Gap of a valence-bond solid of spins 3/2, 1 and 2

An infinite chain repeats the sites A, B, C, D, E, of spins 3/2, 1, 1, 3/2, 2. H = Σhᵢ has P(5/2) on AB, 4P(2) on BC, 4P(5/2) on CD, 4P(5/2) + 4P(7/2) on DE and 4P(5/2) + 4P(7/2) on EA, where P(J) projects two neighbours on total spin J. Bound the bulk gap Δ.

All bounds are rounded outwards (lower ones down, upper ones up). The percentage width comes from the printed bounds, as does the percentage after “at least”, which is rounded down.

The ground state Ω has n = 1, 1, 1, 2, 2 spin-½ singlets on AB, BC, CD, DE, EA, which caps J at 3/2, 1, 3/2, 3/2, 3/2, and is unique by the AKLT argument. With x = Sᵢ·Sᵢ₊₁:
AB: J = 1/2, 3/2, 5/2 has x = −5/2, −1, 3/2, so h = (2x + 5)(x + 1)/20
BC: J = 0, 1, 2 has x = −2, −1, 1, so h = 2(x + 2)(x + 1)/3
CD: J = 1/2, 3/2, 5/2 has x = −5/2, −1, 3/2, so h = (2x + 5)(x + 1)/5
DE, EA: J = 1/2, 3/2, 5/2, 7/2 has x = −9/2, −3, −1/2, 3, so h = −2(2x + 9)(x + 3)(x − 4)/45

Upper bounds. The single mode ΣuᵢSᵢᶻΩ is orthogonal to Ω. Sᵢᶻ raises a bond's total spin J by at most 1, so the bond costs K|uᵢ − uᵢ₊₁|², with K the product of the top J's probability, the mean squared matrix element and the first penalty. Correlations are ⟨SᵢᶻSⱼᶻ⟩ = (Sᵢ+1)(Sⱼ+1)/3 times −n/(n+2) for each bond between.
bond | J: probability | squared element | K | −n/(n+2)
AB | 1/2: 4/9, 3/2: 5/9 | 3/2 → 5/2: 3/10 | 1/6 | −1/3
BC | 0: 1/3, 1: 2/3 | 1 → 2: 5/18 | 20/27 | −1/3
CD | 1/2: 4/9, 3/2: 5/9 | 3/2 → 5/2: 3/10 | 2/3 | −1/3
DE | 1/2: 1/2, 3/2: 1/2 | 3/2 → 5/2: 7/10 | 7/5 | −1/2
EA | 1/2: 1/2, 3/2: 1/2 | 3/2 → 5/2: 7/10 | 7/5 | −1/2
For uᵢ = (−1)ⁱ a cell has energy 2362/135 and squared norm 2029/107, so Δ ≤ 0.923. Multiplying uᵢ by 5, 5, −4, 5, −4 on A, B, C, D, E changes these to 2818/135 and 4015/107, so Δ ≤ 0.557. Optimizing a plane wave that alters Ω's matrix-product tensors on 1, 2, 3, 4 sites (17, 57, 180, 614 parameters, 2 s) gives Δ ≤ 0.555, 0.5243, 0.5211, 0.5208 at a phase per cell of π. On 3 sites, waves with Sᶻ = 0, 1, 2 give 0.5211, 0.5211, 1.60.

On three sites the penalized spins of the two bonds overlap by 6j symbols. The lowest sectors of h₁ + h₂ with several states in which both bonds can be penalized:
sites | total spin | bond spins | overlaps | least nonzero level
ABC | 3/2 | 5/2 × 2 | [[√5/10]] | 5E² − 25E + 19 = 0, E = (25 − 7√5)/10
ABC | 5/2 | 5/2 × 2 | [[√30/10]] | 5E² − 25E + 14 = 0, E = (25 − √345)/10
BCD | 3/2 | 2 × 5/2 | [[√5/10]] | 5E² − 40E + 76 = 0, E = (20 − 2√5)/5
BCD | 5/2 | 2 × 5/2 | [[√30/10]] | 5E² − 40E + 56 = 0, E = (20 − 2√30)/5
CDE | 3/2 | 5/2 × 5/2 | [[3/10]] | 14/5
CDE | 5/2 | 5/2 × 5/2,7/2 | [[6√14/35,1/√35]] | (E − 4)(25E² − 200E + 224) = 0, E = (20 − 4√11)/5
CDE | 7/2 | 5/2 × 5/2,7/2 | [[3√105/35,2√70/35]] | 4
DEA | 1 | 5/2 × 5/2 | [[3/10]] | 14/5
DEA | 2 | 5/2,7/2 × 5/2,7/2 | [[47/70,4√3/35], [4√3/35,1/35]] | (25E² − 130E + 112)(25E² − 270E + 672) = 0, E = (13 − √57)/5
DEA | 3 | 5/2,7/2 × 5/2,7/2 | [[23/35,6√10/35], [6√10/35,1/7]] | 16/5
EAB | 3/2 | 5/2 × 5/2 | [[3/10]] | 25E² − 125E + 91 = 0, E = (25 − 3√29)/10
EAB | 5/2 | 5/2,7/2 × 5/2 | [[6√14/35], [1/√35]] | (E − 4)(25E² − 125E + 56) = 0, E = (25 − √401)/10
EAB | 7/2 | 5/2,7/2 × 5/2 | [[3√105/35], [2√70/35]] | 4
Over all sectors, listed or not, the nonzero levels are at least 0.6425 on ABC; 1.8091 on BCD; 1.3467 on CDE; 1.09 on DEA; 0.4975 on EAB. As H² ≥ Σ(hᵢ + hᵢ₊₁)² − Σhᵢ², and h² is at most its largest weight times h, H² ≥ γH holds with γ, set by EA, equal to 1.09 + 0.4975 − 4, which is not positive.

Lower bounds. Let εₘ be the least nonzero level of m consecutive terms with open ends. Terms more than 1 apart commute, so their products are ≥ 0, and ‖h‖ ≤ 4. Squaring the block and adding its translates, as Knabe did, then gives Δ ≥ (mεₘ − 4)/(m − 1), which no length below makes positive. Gosset and Mozgunov's weights j(m + 1 − j) on the terms give (28/27)(ε₆ − 3/7) at m = 6. More flexibly, a semidefinite program makes Σᵢⱼhᵢhⱼ/(m − |i − j|) − γΣhᵢ/m + Y⊗1 − 1⊗Y ≥ 0 on the block, where Y acts on the excited states of m − 1 terms, within each total spin. Over all translates Y cancels and only distant products are missing, so H² ≥ γH and Δ ≥ γ.
m | largest matrix | εₘ ≥ | its total spin and sites | Gosset–Mozgunov | unknowns in Y | γ | seconds
2 | 4 | 0.4975 | 5/2, EAB | none | 7 | fails (≈ −0.80) | 0.06
3 | 10 | 0.4853 | 3/2, EABC | none | 67 | 0.373 | 0.2
4 | 27 | 0.4978 | 3, EABCD | none | 602 | 0.501 | 0.8
5 | 101 | 0.4985 | 1, EABCDE | none | 5836 | 0.5170 | 52
6 | 357 | 0.4985 | 5/2, EABCDEA | 0.0725 | – | not run | 2

What mattered at m = 4. Each version of that inequality is limited by a worst block state (uncertified), whose products at distance 0, 1, … add up to about the best γ, in units of its energy. With Y = 0 it has 22, 32, 43, 3% of its energy on successive terms, whereas Y forces equal shares, on average over where the block starts.
version | % of its energy in the leading parts of h | products by distance | γ
Y = 0 | AB(5/2): 43, EA(5/2): 31, DE(5/2): 21, BC(2): 3, the rest: 2 | 2.7262, −2.8721, 0.2317, 0.0015 | 0.0872
no products beyond distance 1 | AB(5/2): 32, DE(5/2): 25, EA(5/2): 22, CD(5/2): 12, the rest: 9 | 3.0284, −2.9525 | 0.0759
full | AB(5/2): 71, EA(5/2): 12, DE(5/2): 8, BC(2): 5, the rest: 4 | 1.866, −1.497, 0.127, 0.006 | 0.501

So 0.5170 ≤ Δ ≤ 0.5208, a width of 0.73% of the upper bound. The bound from the best explicit u above is too high by at least 6.9%.